The 4fφ level of LiH³⁺ at R = 4 bohr

An electron in ℝ³ has H = −½Δ − 3/r_A − 1/r_B in atomic units, with A and B fixed 4 apart. In ξ = (r_A+r_B)/4 and η = (r_B−r_A)/4, 4fφ has axial angular momentum m = 3, no node in ξ and no node in η. We enclose the 4fφ eigenvalue E.

Bounds are rounded outwards (lower ones down, upper ones up). Gaps and percentages come from the printed numbers, unless stated otherwise.

At R = 0 the level is the 4f state of charge 4, at −1/2. At large R, 4fφ becomes A's n = 4 parabolic state with n₁ = 0, n₂ = 0, at −9/32.

With E = −(1/8)p², 2r_Ar_B(H−E) splits into
X = −∂(ξ²−1)∂ + 9/(ξ²−1) + p²(ξ²−1) − 16ξ on ξ > 1 and Y = −∂(1−η²)∂ + 9/(1−η²) + p²(1−η²) − 8η on |η| < 1.
Let α be X's lowest eigenvalue, and β Y's lowest. Both grow with p, and they cancel at the p of 4fφ. So any p and λ with α ≥ λ ≥ −β prove E ≥ −(1/8)p², and the reverse inequalities prove the reverse.

For a lower bound take p = 1.895 and λ = −14.1, and put ν = 16/2p = 1600/379 and x = 3.79(ξ−1). Expand in Laguerre functions, f = x^(3/2) e^(−x/2) Σ cₖLₖ⁽³⁾(x), whose squared norms go as the binomials C(k+3,3). X is the diagonal 7.58(k+2) − ν(ν−1) − 16, plus D†D with D = x d/dx + x/2 − 1221/379, minus 17.055/(x+7.58). D†D is a sum of squares that link neighbouring k. The last term is −9/4 plus more squares, since f²x/(x+7.58) is the minimum of (f−d)² + xd²/7.58 over a second series d with coefficients dₖ. Dropping the squares that reach k ≥ 2 can only lower X + 14.1. It leaves a diagonal tail ≥ 12.5 and this form, exact in the proof and rounded here:
−2.591c₀² + 19.96c₁² + (1.722c₀ + 4c₁)² + 2.25(c₀ − d₀)² + 9(c₁ − d₁)² + 1.187(d₀ − d₁)².
Gaussian elimination, here and below on the exact form, gives the pivots 3.44 (d₀), 1.15 (c₀), 9.25 (d₁), 1.70 (c₁). Each negative one counts an eigenvalue under λ, and with no negative pivot, α ≥ −14.1.

On series Σ (2l+1)uₗPₗ⁽³⁾(η) of associated Legendre functions, Y − 14.1 has the form Σ C(l+3,6)[(2l+1)(l²+l−22.1)uₗ² + 8(l+4)(uₗ−uₗ₊₁)² + 3.591025(l+4)(l+5)(uₗ−uₗ₊₂)²/(2l+3)]. Dropping the squares that reach l ≥ 7 leaves a tail ≥ 33.9 and this symmetric 4×4 band matrix:
l | diagonal | to l+1 | to l+2 | pivot
3 | 7.644 | −56 | −22.34 | 7.64
4 | 536.2 | −448 | −164.5 | 126
5 | 4920 | −2016 | – | 1884
6 | 23911 | – | – | 19492
With no negative pivot, β ≥ 14.1 and E ≥ −(1/8)(1.895)² ≥ −0.4489.

For an upper bound keep every square, but set the coefficients with k ≥ 2 or l ≥ 7 to zero, which can only raise α and β. At p = 1.88, λ = −14.2 and ν = 200/47, X + 14.2 gives
−2.862c₀² + 18.63c₁² + (1.755c₀ + 4c₁)² + 4(0.7553c₁)² + 2.25(c₀ − d₀)² + 9(c₁ − d₁)² + 1.197(d₀ − d₁)² + 5.984d₁²,
which is about −2.3 at (d₀, c₀, d₁, c₁) = (4, 6, 0, −1), so α < −14.2. Y − 14.2 gives Σ C(l+3,6)[(2l+1)(l²+l−22.2)uₗ² + 8(l+4)(uₗ−uₗ₊₁)² + 3.5344(l+4)(l+5)(uₗ−uₗ₊₂)²/(2l+3)], which is about −138 at (u₃, u₄, u₅, u₆) = (50, 6, 1, 0). So β < 14.2 and E < −0.4418.

Keeping N Laguerre and L Legendre terms, and tuning p, gives these bounds on E. The spreads are the distances between the two bounds on α, and on β, at the true p.
N | L | α spread | β spread | lower | upper | gap/(−E) | time
0 | 0 | – | – | −0.838 | none | – | 7 ms
2 | 2 | 0.07 | 5 | −0.568 | −0.441 | 29% | 8 ms
2 | 4 | 0.07 | 0.02 | −0.4464 | −0.4445 | 0.43% | 8 ms
3 | 6 | 8×10⁻⁵ | 2×10⁻⁵ | −0.4449359 | −0.4449340 | 0.00043% | 8 ms
4 | 8 | 1×10⁻⁶ | 4×10⁻⁹ | −0.444934537 | −0.444934510 | 6.1×10⁻⁶% | 8 ms
The first row, with no squares, solves 8p + 8/p − 64/p² = 14.25. With long cuts but one whole group of squares omitted, the bound is −0.615 without 8(1−η) (38% too low), −0.525 without p²(1−η²) (18% too low), −0.481 without D†D (8.1% too low) and −0.464 without the differences of the dₖ (4.3% too low).

Uncertified, the eigenfunctions of X and Y for 4fφ have ⟨ξ⟩ = 2.435, ⟨ξ²⟩ = 6.374, ⟨η⟩ = 0.233 and ⟨η²⟩ = 0.155. So ⟨1/r_A⟩ = (1/2)(2.435 + 0.233)/(6.374 − 0.155) = 0.215, ⟨1/r_B⟩ = (1/2)(2.435 − 0.233)/(6.374 − 0.155) = 0.177. Their unrounded values give ⟨−½Δ⟩ = 0.375 and, by the virial theorem, dE/dR = 0.017.

Going through the united atom's n = 4 shell, cuts that reach a gap of 0.01% before rounding give:
level | ξ, η nodes | p | N | L | E
4sσ | 3, 0 | 1.8 | 6 | 6 | [−0.38523, −0.38519]
4pσ | 2, 1 | 1.9 | 5 | 7 | [−0.42902, −0.42898]
4pπ | 2, 0 | 1.8 | 4 | 6 | [−0.40198, −0.40196]
4dσ | 1, 2 | 2.1 | 4 | 8 | [−0.55802, −0.55800]
4dπ | 1, 1 | 1.9 | 4 | 7 | [−0.46171, −0.46169]
4dδ | 1, 0 | 1.8 | 4 | 6 | [−0.42333, −0.42332]
4fσ | 0, 3 | 2.2 | 4 | 9 | [−0.62817, −0.62816]
4fπ | 0, 2 | 2.1 | 3 | 8 | [−0.53641, −0.53637]
4fδ | 0, 1 | 2.0 | 3 | 6 | [−0.47987, −0.47982]
4fφ | 0, 0 | 1.9 | 3 | 5 | [−0.44496, −0.44493]
This proves 4fσ < 4dσ < 4fπ < 4fδ < 4dπ < 4fφ < 4pσ < 4dδ < 4pπ < 4sσ.